Bounds from concavity in the t–J–V model on a chain with triangles, four-rings and four sites per cell at n = 3/4

Spin-½ electrons move on an infinite one-dimensional lattice with sites A, B, C and D in each cell, and the operators c are projected so that no site is doubly occupied. Each cell's bonds, with the far end's cell offset in brackets, are of five types:
  α: A–B, A–C
  β: A–D
  γ: B–D, C–D
  δ: A–A(1)
  ζ: B–C(1), C–B(1)
Coordination numbers are 5 for A, 4 for B and C, and 3 for D.

  H = Σ_bonds [−t T_ij + V n_i n_j + J(S_i·S_j − (1/4) n_i n_j)],

with T_ij = Σ_σ (c†_iσ c_jσ + h.c.), n_i = n_i↑ + n_i↓ and S_i the spin at i. Here t = −1, V = 0.5 and J = 0.5. There are n = 3/4 electrons per site, or 3 per cell, and e is the ground-state energy per site. What do energy bounds at other values of J prove about w = ⟨∂H/∂J⟩ per site, in any ground state at J = 0.5?

Bounds on e and w are rounded outwards (lower ones down, upper ones up). Gaps come from the printed numbers.

Here w = 0.5⟨S_i·S_j on α bonds⟩ − 0.125⟨n_i n_j on α bonds⟩ + 0.25⟨S_i·S_j on β bonds⟩ − 0.0625⟨n_i n_j on β bonds⟩ + 0.5⟨S_i·S_j on γ bonds⟩ − 0.125⟨n_i n_j on γ bonds⟩ + 0.25⟨S_i·S_j on δ bonds⟩ − 0.0625⟨n_i n_j on δ bonds⟩ + 0.5⟨S_i·S_j on ζ bonds⟩ − 0.125⟨n_i n_j on ζ bonds⟩, averaged over equivalent terms. The ground state at J = 0.5 is a trial state at any other J, so e(J) ≤ e(0.5) + (J − 0.5)w. A lower bound at a larger J therefore limits w from below, and one at a smaller J from above.

Lower bounds come from Anderson's argument. In a symmetry-averaged state equivalent terms have equal means, so one cell of H − μ Σ n_i has the same mean as any cluster operator h with the same total coefficient for each type of term. That mean is at least the lowest level of h over all particle numbers. The equivalent sites are B ~ C. The coefficients are optimized on the sites A0 B0 D0 A1 C1, and then on A0 A1 B1 C1 D1 A2 B2 C2 D2 A3, there with T_ij and S_i·S_j allowed on further pairs, in 3 s a point. Sites are named by position, so B1 is site B of cell 1. Upper bounds are from matrix-product states of bond dimension up to 56. The gap between the two is given relative to the energy that the upper bound gains over uncorrelated sites, filled at random.

At J = 0.5, with sites numbered from 1 as listed, the coefficients on five sites, at μ = 2.85, round to
  h = 1.41 T_12 + 0.59 T_45 + T_13 + 2 T_23 + T_14 + 2 T_25 + 0.62 S_1·S_2 + 0.38 S_4·S_5 + 0.5 S_1·S_3 + S_2·S_3 + 0.5 S_1·S_4 + S_2·S_5 − 0.33 n_1 n_2 + 1.08 n_4 n_5 + 0.375 n_1 n_3 + 0.75 n_2 n_3 + 0.375 n_1 n_4 + 0.75 n_2 n_5 − 1.28 n_1 − 1.57 n_4 − 3.22 n_2 − 2.48 n_5 − 2.85 n_3.
With 0, 1, 2, … electrons the lowest levels are about 0.00, −5.90, −9.02, −11.133, −11.130, −9.86. The proved minimum gives e ≥ [−11.1332 + 2.85 × 3]/4 ≥ −0.646.

At J = 1, the coefficients on five sites, at μ = 1.52, round to
  h = 1.53 T_12 + 0.47 T_45 + T_13 + 2 T_23 + T_14 + 2 T_25 + 1.71 S_1·S_2 + 0.29 S_4·S_5 + S_1·S_3 + 2 S_2·S_3 + S_1·S_4 + 2 S_2·S_5 − 0.78 n_1 n_2 + 1.28 n_4 n_5 + 0.25 n_1 n_3 + 0.5 n_2 n_3 + 0.25 n_1 n_4 + 0.5 n_2 n_5 − 0.31 n_1 − 1.21 n_4 − 1.2 n_2 − 1.84 n_5 − 1.52 n_3.
The levels are about 0.00, −4.43, −6.94, −8.415, −8.414, −6.99. The proved minimum gives e ≥ [−8.4150 + 1.52 × 3]/4 ≥ −0.964.

The table's other lower bounds, including all those on 10 sites, come from separate certificates that are not shown. Unless stated otherwise, what follows uses the better lower bound in each row.
J | lower bound, 5 sites | lower bound, 10 sites | upper bound | uncorrelated sites | gap
0 | −0.410 | −0.289 | – | – | –
0.125 | −0.431 | −0.324 | – | – | –
0.25 | −0.500 | −0.364 | −0.278 | 0.492 | 11%
0.375 | −0.572 | −0.414 | – | – | –
0.5 | −0.646 | −0.476 | −0.368 | 0.422 | 14%
0.75 | −0.800 | −0.609 | – | – | –
1 | −0.964 | −0.749 | −0.603 | 0.281 | 17%
1.5 | −1.316 | −1.067 | – | – | –
2 | −1.697 | −1.423 | – | – | –

The chords from J = 0.5 are:
  to 0: w ≤ (−0.368 + 0.289)/0.5 ≤ −0.158
  to 0.125: w ≤ (−0.368 + 0.324)/0.375 ≤ −0.117
  to 0.25: w ≤ (−0.368 + 0.364)/0.25 ≤ −0.016
  to 0.375: w ≤ (−0.368 + 0.414)/0.125 ≤ 0.368
  to 0.75: w ≥ (−0.609 + 0.368)/0.25 ≥ −0.964
  to 1: w ≥ (−0.749 + 0.368)/0.5 ≥ −0.762
  to 1.5: w ≥ (−1.067 + 0.368) ≥ −0.699
  to 2: w ≥ (−1.423 + 0.368)/1.5 ≥ −0.704
So −0.699 ≤ w ≤ −0.158, from J = 1.5 and 0. The trial state has −0.419 (uncertified). With five sites the range is −0.886 to 0.084. The short chord to 0.75 is not the best, and over so small a step the gap 0.108 amounts to 0.43 in w.

At J = 0.25 the best chords go to 1 and 0: w ≥ (−0.749 + 0.278)/0.75 ≥ −0.628 and w ≤ (−0.278 + 0.289)/0.25 ≤ 0.044, against −0.296 in the trial state.
At J = 1 the best chords go to 2 and 0.125: w ≥ (−1.423 + 0.603) ≥ −0.820 and w ≤ (−0.603 + 0.324)/0.875 ≤ −0.318, against −0.512 in the trial state.
These two ranges overlap, so they do not prove that w changes at all. Concavity also fills in the table: e(0.625) is at least the average of −0.476 and −0.609, so at least −0.543, and at most −0.368 + 0.125 × (−0.158) ≤ −0.387.